Two-electron density-matrix bounds for hydrogen peroxide (HOOH), (14e, 10o)

The model geometry is C2, with these bond lengths in Å: O1–O2 1.42; O1–H1, O2–H2 0.97. Angle: H1–O1–O2 101°. Dihedral: H1–O1–O2–H2 −117°. H is the Coulomb Hamiltonian of 14 electrons in the 10 natural orbitals of a ¹A CASSCF/cc-pVDZ solution, with 2 inner orbitals (1 a, 1 b) kept full. This finite model is defined by its integrals in double precision, and its lower bounds say nothing about the continuum.

Orbitals (C2 labels; main atomic weights):
1 (a): π(O1–O2); O 2p 96%
2 (b): nonbonding; O 2p 96%
3 (a): mainly s; O 2s 85%, O 2p 10%
4 (b): mixed; O 2s 74%, O 2p 24%
5 (b): σ(O–H); O 2p 65%, H 1s 28%
6 (a): σ(O–H); O 2p 69%, H 1s 28%
7 (a): σ(O1–O2); O 2p 97%
8 (b): σ*(O1–O2); O 2p 87%, O 2s 10%
9 (a): σ*(O–H); H 1s 56%, O 2p 23%, non-valence 11%
10 (b): σ*(O–H); H 1s 63%, O 2p 22%

The determinant Φ with occupations |2222222000⟩ lies at −150.7831 hartree. E is H's lowest singlet eigenvalue, in millihartree (mEh) from there, and −E will be called the correlation energy. How closely does each positivity condition bound E, and what does it forbid?

Energy bounds are rounded outwards (lower ones down, upper ones up). The gaps and percentages that follow come from the printed numbers, and are rounded down where marked ≥.

⟨H⟩ is linear in the one- and two-electron density matrices (the moments), so its minimum under conditions that every state obeys is a lower bound, here certified in interval arithmetic. The minimizing moments are called the optimum. With annihilators a, occupations n = a†a and their total N, ⟨B†B⟩ ≥ 0 for any linear combination B of monomials aa (D), a†a† (Q) or a†a (G). For aaa (T1) or a†aa (T2), the three-electron terms cancel in ⟨B†B + BB†⟩ ≥ 0. The moments are spin-invariant, and obey the sum rules ⟨X(N − 14)⟩ = ⟨XS_z⟩ = 0 for X = 1 or a†a. So the 14 electrons form 28 singlet and 63 triplet pairs, and the 6 holes 6 and 9. The 1,355 distinct moments fill blocks of these sizes.
operators | A | B
D, Q, spin 0 | 30 | 25
D, Q, spin 1 | 20 | 25
G, spin 0 | 50 | 50
G, spin 1 | 50 | 50
T1, spin 1/2 | 165 | 165
T1, spin 3/2 | 60 | 60
T2, spin 1/2 | 500 | 500
T2, spin 3/2 | 225 | 225

H couples Φ by V = 238 mEh to a function with occupations |2222220200⟩ that lies Δ = 1301 above it, so those two alone reach about Δ/2 − √(V² + Δ²/4) = −42. Full CI (2,500 ¹A functions) gives a state Ψ with the leading weights |2222222000⟩ 0.945, |2222220200⟩ 0.025, |2222112011⟩ 0.0094, |2222211101⟩ 0.0036, |2222121110⟩ 0.0034, |2222202020⟩ 0.0028 and occupations 1.999, 1.999, 1.999, 1.997, 1.977, 1.975, 1.942, 0.063, 0.025, 0.025. Ψ proves E ≤ −108.364 and is numerically exact, so a lower bound's gap to that is its own slack. Among cheaper upper bounds, CISD (132 functions) gives −104.5, CISDT (596 functions) gives −104.9 and CISDTQ (1,514 functions) gives −108.328.

In the ladder, Pauli caps each spin orbital at one electron. An eigenvalue is the least value of a condition's mean square over B with coefficients of norm 1, and the last column has those below −10⁻⁵ of the next two conditions, at each optimum.
conditions | E ≥ | gap | gap over −E | seconds | eigenvalues
D | −25276 | 25167.636 | 23225% | 1.0 | Q −5.9, G −42
D+Pauli | −18457 | 18348.636 | 16932% | 0.9 | Q −1.0, G −11
DQ | −806 | 697.636 | 644% | 1.2 | G −1.4, T1 −0.36
DG | −149.8 | 41.436 | 38% | 1.6 | Q −0.097, T1 −0.083
DQG | −115.06 | 6.696 | 6.2% | 1.8 | T1 −0.0033, T2 −0.0061
DQG+T1 | −113.19 | 4.826 | 4.5% | 4.1 | T2 −0.0025
DQG+T2 | −108.683 | 0.319 | 0.29% | 41 | T1 −0.00001
DQG+T1+T2 | −108.681 | 0.317 | 0.29% | 41 | –

D alone lets orbital 3 [mainly s] hold 3.67 electrons, and Pauli closes 27% of the D gap.

The D+Pauli optimum violates Q, for example on orbitals 3 [mainly s] and 4 [mixed]. Take B₁ = a†₃↑a†₃↓ and B₂ = a†₄↑a†₄↓.
rounded mean of | Ψ | D+Pauli
B₁†B₁ = (1−n₃↑)(1−n₃↓) = 1 − n₃↑ − n₃↓ + n₃↑n₃↓ | 0.000 | 1.898
B₂†B₂ = (1−n₄↑)(1−n₄↓) = 1 − n₄↑ − n₄↓ + n₄↑n₄↓ | 0.001 | 0.027
B₁†B₂ = a₃↓a₃↑a†₄↑a†₄↓ = a†₄↑a†₄↓a₃↓a₃↑ | 0.001 | −1.643
For B = B₁ + B₂, the last column gives ⟨B†B⟩ = 1.898 + 0.027 − 2×1.643 = −1.361, against 0.003 in Ψ. In all, Q closes 96% of the D+Pauli gap. Imposing this 2×2 block alone gives E ≥ −18328, or 0.7% of the gain from Q. All of Q on these 2 orbitals gives E ≥ −18178, or 1.6% of that gain.

The DQ optimum violates G, for example on orbitals 1 [π(O1–O2)] and 2 [nonbonding]. Take B₁ = a†₁↑a₂↑ and B₂ = a†₂↓a₁↓.
rounded mean of | Ψ | DQ
B₁†B₁ = (1−n₁↑)n₂↑ = n₂↑ − n₁↑n₂↑ | 0.000 | −0.171
B₂†B₂ = n₁↓(1−n₂↓) = n₁↓ − n₁↓n₂↓ | 0.001 | −0.176
B₁†B₂ = a†₂↑a₁↑a†₂↓a₁↓ = a†₂↑a†₂↓a₁↓a₁↑ | 0.000 | −0.523
The last column's −0.176 for B₂ is already impossible, and the cross term makes it worse. For B = B₁ + B₂, ⟨B†B⟩ = −0.171 − 0.176 − 2×0.523 = −1.393, against 0.001 in Ψ. In all, G closes 99.0% of the DQ gap. Imposing this 2×2 block alone gives E ≥ −793, or 1.9% of the gain from G. All of G on these 2 orbitals gives E ≥ −790, or 2.3% of that gain.

The DG optimum violates Q, for example on orbitals 7 [σ(O1–O2)] and 8 [σ*(O1–O2)]. For B = a†₇↑a†₈↑, B†B = (1−n₇↑)(1−n₈↑) = 1 − n₇↑ − n₈↑ + n₇↑n₈↑ has the mean 0.001 in Ψ, but −0.016 in that optimum. In all, Q closes 84% of the DG gap. Imposing this inequality alone gives E ≥ −145.2, or 13% of the gain from Q. All of Q on these 2 orbitals gives E ≥ −144.9, or 14% of that gain.

The DQG optimum violates T1, for example on orbitals 5, 6 [σ(O–H)], 7 [σ(O1–O2)], 8 [σ*(O1–O2)] and 9, 10 [σ*(O–H)]. Take B₁ = a₉↑a₈↑a₅↓, B₂ = a₁₀↑a₈↑a₆↓ and B₃ = a₈↓a₈↑a₇↑ (braces are anticommutators).
rounded mean of | Ψ | DQG
{B₁†, B₁} = n₅↓n₈↑n₉↑ + (1−n₅↓)(1−n₈↑)(1−n₉↑) = 1 − n₅↓ − n₈↑ − n₉↑ + n₅↓n₈↑ + n₅↓n₉↑ + n₈↑n₉↑ | 0.0057 | 0.0053
{B₂†, B₂} = n₆↓n₈↑n₁₀↑ + (1−n₆↓)(1−n₈↑)(1−n₁₀↑) | 0.0062 | 0.0052
{B₃†, B₃} = n₇↑n₈↑n₈↓ + (1−n₇↑)(1−n₈↑)(1−n₈↓) | 0.0021 | 0.0020
{B₁†, B₂} = [n₈↑ + (1−n₈↑)]a†₅↓a†₉↑a₁₀↑a₆↓ = a†₅↓a†₉↑a₁₀↑a₆↓ | −0.0049 | −0.0041
{B₁†, B₃} = [n₈↑ + (1−n₈↑)]a†₅↓a†₉↑a₈↓a₇↑ = a†₅↓a†₉↑a₈↓a₇↑ | 0.0003 | 0.0017
{B₂†, B₃} = [n₈↑ + (1−n₈↑)]a†₆↓a†₁₀↑a₈↓a₇↑ = a†₆↓a†₁₀↑a₈↓a₇↑ | 0.0003 | 0.0017
For B = B₁ + B₂ − B₃, the last column gives ⟨B†B + BB†⟩ = 0.0053 + 0.0052 + 0.0020 − 2×0.0041 − 2×0.0017 − 2×0.0017 = −0.0025, against 0.0030 in Ψ. In all, T1 closes 28% of the DQG gap. Imposing this 3×3 block alone gives E ≥ −115.03, or 1.6% of the gain from T1. All of T1 on these 6 orbitals gives E ≥ −114.43, or 34% of that gain.

The DQG optimum violates T2, for example on orbitals 5 [σ(O–H)], 7 [σ(O1–O2)], 8 [σ*(O1–O2)] and 9 [σ*(O–H)]. Take B₁ = a†₅↓a₉↑a₇↑ and B₂ = a†₇↓a₈↑a₇↑.
rounded mean of | Ψ | DQG
{B₁†, B₁} = (1−n₅↓)n₇↑n₉↑ + n₅↓(1−n₇↑)(1−n₉↑) = n₅↓ − n₅↓n₇↑ − n₅↓n₉↑ + n₇↑n₉↑ | 0.0313 | 0.0297
{B₂†, B₂} = n₇↑(1−n₇↓)n₈↑ + (1−n₇↑)n₇↓(1−n₈↑) | 0.0009 | 0.0006
{B₁†, B₂} = −[n₇↑ + (1−n₇↑)]a†₇↓a†₉↑a₈↑a₅↓ = −a†₇↓a†₉↑a₈↑a₅↓ | 0.0031 | 0.0062
In the last column the cross term's size exceeds the Cauchy–Schwarz limit √(0.0297×0.0006) = 0.0042. For B = B₁ − 4B₂, ⟨B†B + BB†⟩ = 0.0297 + 16×0.0006 − 8×0.0062 = −0.0103, against 0.0209 in Ψ. In all, T2 closes 95% of the DQG gap. Imposing this 2×2 block alone gives E ≥ −115.04, or 0.3% of the gain from T2. All of T2 on these 4 orbitals gives E ≥ −114.89, or 2.7% of that gain.

The DQG+T1 optimum violates T2, for example on orbitals 5, 6 [σ(O–H)], 7 [σ(O1–O2)] and 8 [σ*(O1–O2)]. Take B₁ = a†₅↓a₇↑a₅↑, B₂ = a†₆↓a₇↑a₆↑ and B₃ = a†₈↓a₈↑a₇↑.
rounded mean of | Ψ | DQG+T1
{B₁†, B₁} = n₅↑(1−n₅↓)n₇↑ + (1−n₅↑)n₅↓(1−n₇↑) = n₅↓ − n₅↑n₅↓ + n₅↑n₇↑ − n₅↓n₇↑ | 0.0059 | 0.0048
{B₂†, B₂} = n₆↑(1−n₆↓)n₇↑ + (1−n₆↑)n₆↓(1−n₇↑) | 0.0061 | 0.0047
{B₃†, B₃} = n₇↑n₈↑(1−n₈↓) + (1−n₇↑)(1−n₈↑)n₈↓ | 0.0011 | 0.0012
{B₁†, B₂} = [n₇↑ + (1−n₇↑)]a†₅↑a†₆↓a₆↑a₅↓ = a†₅↑a†₆↓a₆↑a₅↓ | −0.0048 | −0.0042
{B₁†, B₃} = −[n₇↑ + (1−n₇↑)]a†₅↑a†₈↓a₈↑a₅↓ = −a†₅↑a†₈↓a₈↑a₅↓ | −0.0005 | −0.0010
{B₂†, B₃} = −[n₇↑ + (1−n₇↑)]a†₆↑a†₈↓a₈↑a₆↓ = −a†₆↑a†₈↓a₈↑a₆↓ | −0.0005 | −0.0012
For B = B₁ + B₂ + B₃, the last column gives ⟨B†B + BB†⟩ = 0.0048 + 0.0047 + 0.0012 − 2×0.0042 − 2×0.0010 − 2×0.0012 = −0.0021, against 0.0015 in Ψ. In all, T2 closes 93% of the DQG+T1 gap. Imposing this 3×3 block alone gives E ≥ −113.16, or 0.7% of the gain from T2. All of T2 on these 4 orbitals gives E ≥ −113.15, or 0.9% of that gain.

The optima's moments, here and above, are uncertified. In this selection, n with no arrow counts both spins, and S is an orbital's spin.
rounded mean of | Ψ | DQG+T1+T2 | DQG+T1 | DQG | DQ
n₁ | 1.999 | 1.999 | 1.998 | 1.998 | 1.319
n₂ | 1.999 | 1.999 | 1.997 | 1.998 | 1.328
n₃ | 1.999 | 1.999 | 1.998 | 1.998 | 1.943
n₄ | 1.997 | 1.997 | 1.996 | 1.996 | 1.905
n₅ | 1.977 | 1.977 | 1.976 | 1.975 | 1.837
n₆ | 1.975 | 1.975 | 1.973 | 1.973 | 1.796
n₇ | 1.942 | 1.941 | 1.940 | 1.938 | 1.646
n₈ | 0.063 | 0.063 | 0.068 | 0.069 | 0.741
n₉ | 0.025 | 0.025 | 0.027 | 0.027 | 0.742
n₁₀ | 0.025 | 0.025 | 0.027 | 0.027 | 0.744
a†₈↑a†₈↓a₇↓a₇↑ | −0.156 | −0.156 | −0.158 | −0.160 | −0.179
a†₉↑a†₉↓a₆↓a₆↑ | −0.053 | −0.053 | −0.054 | −0.054 | 0.010
a†₁₀↑a†₁₀↓a₆↓a₆↑ | −0.049 | −0.049 | −0.049 | −0.048 | −0.099
S₉·S₁₀ | −0.008 | −0.008 | −0.006 | −0.007 | 0.051
S₅·S₆ | −0.007 | −0.007 | −0.006 | −0.007 | −0.006

So −108.681 ≤ E ≤ −108.364. CISD provably holds at least 104.5/115.06 ≥ 90.8% of the correlation energy by DQG, and 104.5/108.681 ≥ 96.1% by DQG+T1+T2.